Two atoms in a one-dimensional trap with a point barrier

Atoms A and B of masses 3 and 4 move on a continuous line, each in a harmonic trap with ħ = ω = 1, at whose centre sits a fixed point barrier C. Pairs repel by gδ(x − x′), with g(AB) = 5, g(AC) = 3 and g(BC) = 2. E is the lowest level of odd parity.

Bounds are rounded outwards (lower ones down, upper ones up). Gaps come from the printed numbers.

In mass-scaled coordinates this is a plane oscillator, where a pair of reduced mass μ makes a δ line of strength γ = g√μ: 5√(12/7) = 6.5465 for AB, 3√3 = 5.1962 for AC and 2√4 = 4.0000 for BC. Each ordering fills a wedge of angle φ, with cos²φ = (12/7) × 3/3² = 4/7 (40.89°) for BAC, cos²φ = (12/7) × 4/4² = 3/7 (49.11°) for ABC and φ = 90° for ACB. Free levels are 2, 2, 4, 4, 4, 4, 6, 6, …, and hard cores on all three pairs give 1 + 180°/90.00° in ACB, so 2 ≤ E ≤ 3.

In the free states with (1, 0) and (0, 1) quanta along and across AB, √π V = 6.5465 × [[1, 0], [0, 0]] + 5.1962 × [[4/7, 0.4949], [0.4949, 3/7]] + 4.0000 × [[3/7, −0.4949], [−0.4949, 4/7]] ≈ [[11.230, 0.592], [0.592, 4.513]], with eigenvalues 4.461 and 11.282, so first order estimates 2 + 4.461/√π = 4.517, beyond even the hard-core value.

Weinstein weakens each line by letting it act on only n Hermite modes. With G their free resolvent, each negative eigenvalue of 1/γ + G(ε) is a level lifted above ε. Take ε = 2.77 and the mode x exp(−x²/2), which leaves 1.27 for the motion across. On one line G = Γ(−0.385)/2Γ(0.115) = −0.2300. Between lines whose directions differ by θ, √π G = Σⱼ C(2j, j) 4⁻ʲ cos²ʲ⁻¹θ (cos²θ − 2j sin²θ)/(2j + 2 − ε):
AB and AC, θ = 40.89°: √(4/7) × [−1/0.77 − (1/7)/1.23 − (12/49)/3.23 − (10/49)/5.23 − (50/343)/7.23 + …], so the whole series gives G = −0.6707
AB and BC, θ = 49.11°: √(3/7) × [−1/0.77 − (5/14)/1.23 − (117/392)/3.23 − (135/784)/5.23 − 0.0892/7.23 + …], so G = −0.6407
AC and BC, θ = 180° − 90.00°: G = 0 at a right angle.
On AB, AC and BC, 1/γ + G = [[0.1528 − 0.2300, −0.6707, −0.6407], [−0.6707, 0.1925 − 0.2300, 0], [−0.6407, 0, 0.2500 − 0.2300]], with eigenvalues −0.972, −0.0075 and 0.885. Of two free levels under 2.77, none can stay, so E ≥ 2.77. At 2.82, [[−0.021, −0.640, −0.617], [−0.640, 0.019, 0], [−0.617, 0, 0.076]] lifts one of two, too few.

Rayleigh–Ritz with polynomials in each wedge's polar coordinates gives upper bounds. Gaps are relative to the shift from 2, about 0.777.
n | trial functions | lower | upper | gap | time
1 | hard cores | 2.77 | 3.00 | 30% | 0.098 s
2 | 18 | 2.7764 | 2.7828 | 0.82% | 90 ms
4 | 60 | 2.7765061 | 2.7765128 | 0.00086% | 0.11 s
8 | 126 | 2.77650745 | 2.77650782 | 4.8×10⁻⁵% | 0.20 s
So 2.77650745 ≤ E ≤ 2.77650782. Eight modes give 2.753 without AB (whose trial ⟨V⟩ is 0.0001), 2.270 without AC (whose trial ⟨V⟩ is 0.080) and 2.212 without BC (whose trial ⟨V⟩ is 0.112).

The same methods enclose the other low levels of this symmetry.
level | free | bounds (lower at n = 8) | all cores hard
second | 2 | [4.097388, 4.097448] | 1 + 180°/49.11° ≈ 4.665 in ABC
third | 4 | [4.711888, 4.711890] | 3 + 180°/90.00° ≈ 5.000 in ACB
fourth | 4 | [4.764397, 4.764400] | 1 + 360°/90.00° ≈ 5.000 in ACB
fifth | 4 | [5.002920, 5.002923] | 1 + 180°/40.89° ≈ 5.402 in BAC
sixth | 4 | [6.00986, 6.01020] | 3 + 180°/49.11° ≈ 6.665 in ABC

Scaling all couplings:
g(AB), g(AC), g(BC) | lower at n = 16 | upper
0.5, 0.3, 0.2 | 2.2126368 | 2.2126369
2.5, 1.5, 1 | 2.6147814 | 2.6147816
10, 6, 4 | 2.8808842 | 2.8808844
50, 30, 20 | 2.9752244 | 2.9752246